A moment hierarchy for spins 1 on a centred cube with capped faces and no cube edges

All 15 sites have spin s = 1. H = Σ J Sᵢ·Sⱼ over 32 bonds:
J = 1 on 1–9, 1–11, 1–13, 1–15, 2–10, 2–11, 2–13, 2–15, 3–9, 3–12, 3–13, 3–15, 4–10, 4–12, 4–13, 4–15, 5–9, 5–11, 5–14, 5–15, 6–10, 6–11, 6–14, 6–15, 7–9, 7–12, 7–14, 7–15, 8–10, 8–12, 8–14, 8–15
It has 1.4×10⁷ states and 48 site symmetries. Enclose its ground-state energy E₀.

Bounds are rounded outwards (lower ones down, upper ones up). Gaps and percentages come from the printed bounds.

Luttinger–Tisza. As a matrix, J + diag(μ) ⪰ 0 for μ = 4 on {1…14} and 8 on {15}. Then H + ½Σ μSᵢ² is a sum of squares, and E₀ ≥ −½Σ μ s(s+1) = −½(14×4×2 + 8×2) ≥ −64.000. With s² instead, unentangled states have ⟨H⟩ ≥ −32.000.

Or split H into solvable pieces and their symmetry images, and add up the minima. S(A) sums the spins on the sites A:
  S₁₅·S(1…8) ≥ −1×(8 + 1) = −9
  S₉·S(1,3,5,7) ≥ −1×(4 + 1) = −5 [6 images]
So E₀ ≥ −9 − 6×5 = −39. Luttinger–Tisza's optimum would make S₁₅·S(1…8) ≈ −16.0, below its minimum.

From above, couple spins of sizes a and b to c (a ⊗ b → c), step by step. In a coupled state Sᵢ acts as gᵢS(A) (projection theorem), with g = 1 at first. Joining A to B adds the energy K times the product S(A)·S(B), where K = Σ J gᵢgⱼ over the bonds between them:
  Align S(1,3) to 2: g = 1/2.
  Align S(2,4,6,8) to 4: g = 1/4.
  Align S(5,7) to 2: g = 1/2.
  Align S(9,11,12,14,15) to 5: g = 1/5.
  S(2,4,6,8) with S₁₀, 4 ⊗ 1 → 3: product (12 − 20 − 2)/2 = −5, K = 4×1×(1/4) = 1, energy −5; g scales by (20 − 5)/12 = 5/4 and −1/4.
  S(1,3) with S(2,4,6,8,10), 2 ⊗ 3 → 5: product (30 − 6 − 12)/2 = 6, K = 0, energy 0; g scales by (6 + 6)/30 = 2/5 and 3/5.
  S(1,2,3,4,6,8,10) with S₁₃, 5 ⊗ 1 → 4: product (20 − 30 − 2)/2 = −6, K = 2×1×(1/5) + 2×1×(3/16) = 0.775, energy −4.65; g scales by (30 − 6)/20 = 6/5 and −1/5.
  S(1,2,3,4,6,8,10,13) with S(5,7), 4 ⊗ 2 → 6: product (42 − 20 − 6)/2 = 8, K = 0, energy 0; g scales by (20 + 8)/42 = 2/3 and 1/3.
  S(1…8,10,13) with S(9,11,12,14,15), 6 ⊗ 5 → 1: product (2 − 42 − 30)/2 = −35, K = 6×1×(4/25)×(1/5) + 10×1×(3/20)×(1/5) + 8×1×(1/6)×(1/5) = 569/750, energy −3983/150.
So E₀ ≤ −5 − 4.65 − 3983/150 < −36.203, with S = 1.

Matrix-product states of spin 1 keeping 10, 30, 100 and 300 multiplets (10 s) certify E₀ ≤ −37.341, −37.698, −37.735 and −37.7369. From below, minimize ⟨H⟩ over moments that obey ⟨O†O⟩ ≥ 0 for O in a growing span of operators, and two commutator conditions that any ground state meets. Quadratics are Sᵢ·Sⱼ, Sᵢ×Sⱼ and the symmetric traceless tensors SᵢᵃSⱼᵇ (also with i = j). Gaps are relative to the best trial energy, −37.7369:
  the identity and the 15 spins, which is Luttinger–Tisza with the best μ (9 moments, <0.1 s): E₀ ≥ −64.000, gap 70%
  + quadratics on the 32 bonds (75 moments, 0.1 s): E₀ ≥ −38.748, gap 2.7%
  + quadratics on 78 pairs within distance 2 (189 moments, 0.2 s): E₀ ≥ −37.900, gap 0.43%
  + quadratics on all 105 pairs (201 moments, 0.3 s): E₀ ≥ −37.850, gap 0.30%
  + ⟨[H, Sᵢ·Sⱼ×Sₖ]⟩ = 0 (201 moments, 0.2 s): E₀ ≥ −37.846, gap 0.29%
  + ⟨[O†, [H, O]]⟩ ≥ 0 (201 moments, 1 s): E₀ ≥ −37.826, gap 0.24%
  + Sᵢ(Sⱼ·Sₖ) and Sᵢ·Sⱼ×Sₖ on connected sites (1518 moments, 6 s): E₀ ≥ −37.7453, gap 0.022%
So −2.51636 ≤ E₀/15 ≤ −2.51579. Entanglement gains at least −32 + 37.7369 = 5.7369, and the enclosure's width, 0.0084, is 0.15% of that.

The quadratics gain 26.15 in reaching −37.850. That bound falls to −39.518 (6% of the gain lost) without Sᵢ·Sⱼ, falls to −46.714 (34% of the gain lost) without Sᵢ×Sⱼ and barely changes without the tensors.

Uncertified mean ⟨Sᵢ·Sⱼ⟩ in the last relaxation (trial state in brackets):
  distance 1: −1.207 (−1.207) on 24 pairs like 1–9, −1.096 (−1.096) on 8 pairs like 1–15
  distance 2: 0.962 (0.962) on 12 pairs like 1–2, 0.924 (0.925) on 12 pairs like 1–4, 0.887 (0.888) on 4 pairs like 1–8, 0.924 (0.925) on 12 pairs like 9–11, 0.961 (0.962) on 6 pairs like 9–15
  distance 3: −0.910 (−0.911) on 24 pairs like 1–10
  distance 4: 0.850 (0.852) on 3 pairs like 9–10
The pieces' gap of 3.3% arises as the trial state's unrounded correlations give S₁₅·S(1…8) ≈ −8.77 against −9 and S₉·S(1,3,5,7) ≈ −4.83 against −5.

With ⟨H⟩ at most the trial energy, quadratics and commutators certify that in any ground state ⟨Sᵢ·Sⱼ⟩, averaged over the 8 pairs like 1–15, is in [−1.101, −1.083], below the unentangled limit −1. Likewise 1.9 ≤ S(S+1) ≤ 2.4, so the total spin is 1. As no loop is frustrated, Lieb–Mattis agrees.